Ising model on the sawtooth chain: how to share the energy among clusters

The infinite sawtooth chain has sites (0,0) of type A and (1,1) of type B, repeated with period (2,0), with metric R² = x² + y². Each site has a spin σ = ±1, and H = Σ J σᵢσⱼ − Σ h σᵢ, counting each pair once, with couplings labelled by symmetry class.

class | R² | example | pairs per site
1 | 2 | (0,0) to (1,1), A–B | 1
2 | 4 | (0,0) to (2,0), A–A | 1/2

Bound the ground-state energy per site, E₀, for (J₁, J₂, h) = (4, 1, 5) and (4, 3, 5).

With spatial averages M = ⟨σ⟩ and C = ⟨σᵢσⱼ⟩, the energy per site is E = J₁C₁ + (1/2)J₂C₂ − (1/2)hM_A − (1/2)hM_B. If a cluster's energy ε averages to E over its symmetry images, then E₀ ≥ min ε. Equal shares divide each coefficient by the number of such terms in the cluster. Optimized shares, from a linear program, move weight between terms that are congruent under the lattice's symmetries. Consistent marginals also allow differences of congruent products that are not in H, which average to zero too. Every bound is checked exactly on all states. The clusters need not be nested, and a site's letter also stands for its value.

sites | cluster | terms in M_A, M_B, C₁, C₂ | states up to symmetry
3 | a (0,0), b (2,0), c (1,1) | 2, 1, 2, 1 | 6
5 | a (−2,0), b (0,0), c (2,0), d (−1,1), e (1,1) | 3, 2, 4, 2 | 20
7 | a (−2,0), b (0,0), c (2,0), d (4,0), e (−1,1), f (1,1), g (3,1) | 4, 3, 6, 3 | 72
9 | a (−4,0), b (−2,0), c (0,0), d (2,0), e (4,0), f (−3,1), g (−1,1), k (1,1), l (3,1) | 5, 4, 8, 4 | 272
11 | a (−4,0), b (−2,0), c (0,0), d (2,0), e (4,0), f (6,0), g (−3,1), k (−1,1), l (1,1), m (3,1), o (5,1) | 6, 5, 10, 5 | 1056

The 3-site cluster can be checked by hand. The table below lists its states up to symmetry, with their sums of the terms in M_A, M_B, C₁, C₂, and their energies.
For (4, 1, 5), equal shares for (M_A, M_B, C₁, C₂) are (−5/4, −5/2, 2, 1/2), which gives ε₁ ≥ −7/2.
For (4, 3, 5), equal shares are (−5/4, −5/2, 2, 3/2), which gives ε₂ ≥ −4.

abc | sums of its terms | 4ε₁ | 4ε₂
+++ | 2, 1, 2, 1 | −2 | 2
++− | 2, −1, −2, 1 | −14 | −10
+−+ | 0, 1, 0, −1 | −12 | −16
+−− | 0, −1, 0, −1 | 8 | 4
−−+ | −2, 1, −2, 1 | −14 | −10
−−− | −2, −1, 2, 1 | 38 | 42

For (4, 1, 5), take σ = +1 on type A and σ = −1 on type B. Its moments (M_A, M_B, C₁, C₂) are (1, −1, −1, 1), so E₀ ≤ −7/2. The table gives a lowest state of each cluster under equal shares, and its lower bounds. Gaps, in brackets, are relative to the ordering energy (a uniformly random configuration’s energy minus this one’s), 7/2. Consistent marginals gain nothing over optimized shares on these clusters. An entry “same” repeats the bound to its left.

sites | lowest state | equal | optimized
3 | ++− | −7/2 | same
5 | +−+++ | −23/6 (9.5%) | −7/2
7 | +−−++++ | −4 (14%) | −7/2
9 | +−−−+++++ | −4 (14%) | −7/2
11 | +−−−−++++++ | −119/30 (13%) | −7/2

So E₀ = −7/2. On 5 sites equal shares pick +−+++, which, averaged over the cluster's symmetries, gives ⟨bd⟩ = −1 but ⟨ad⟩ = 1, although these are congruent.

For (4, 3, 5), take σ = −1 only where x ≡ 0 mod 4 (4-site cell). Its moments are (0, 1, 0, −1), so E₀ ≤ −4. Gaps, in brackets, are relative to the ordering energy, 4. Consistent marginals gain nothing over optimized shares on these clusters.

sites | lowest state | equal | optimized
3 | +−+ | −4 | same
5 | +−+++ | −29/6 (21%) | −4
7 | +−−++++ | −13/3 (8.3%) | −4
9 | +−+−+++++ | −9/2 (13%) | −4
11 | +−+−−++++++ | −21/5 (5.0%) | −4

So E₀ = −4.

The linear programs for the two largest clusters took 0.09 s on 9 sites and 0.9 s on 11 sites.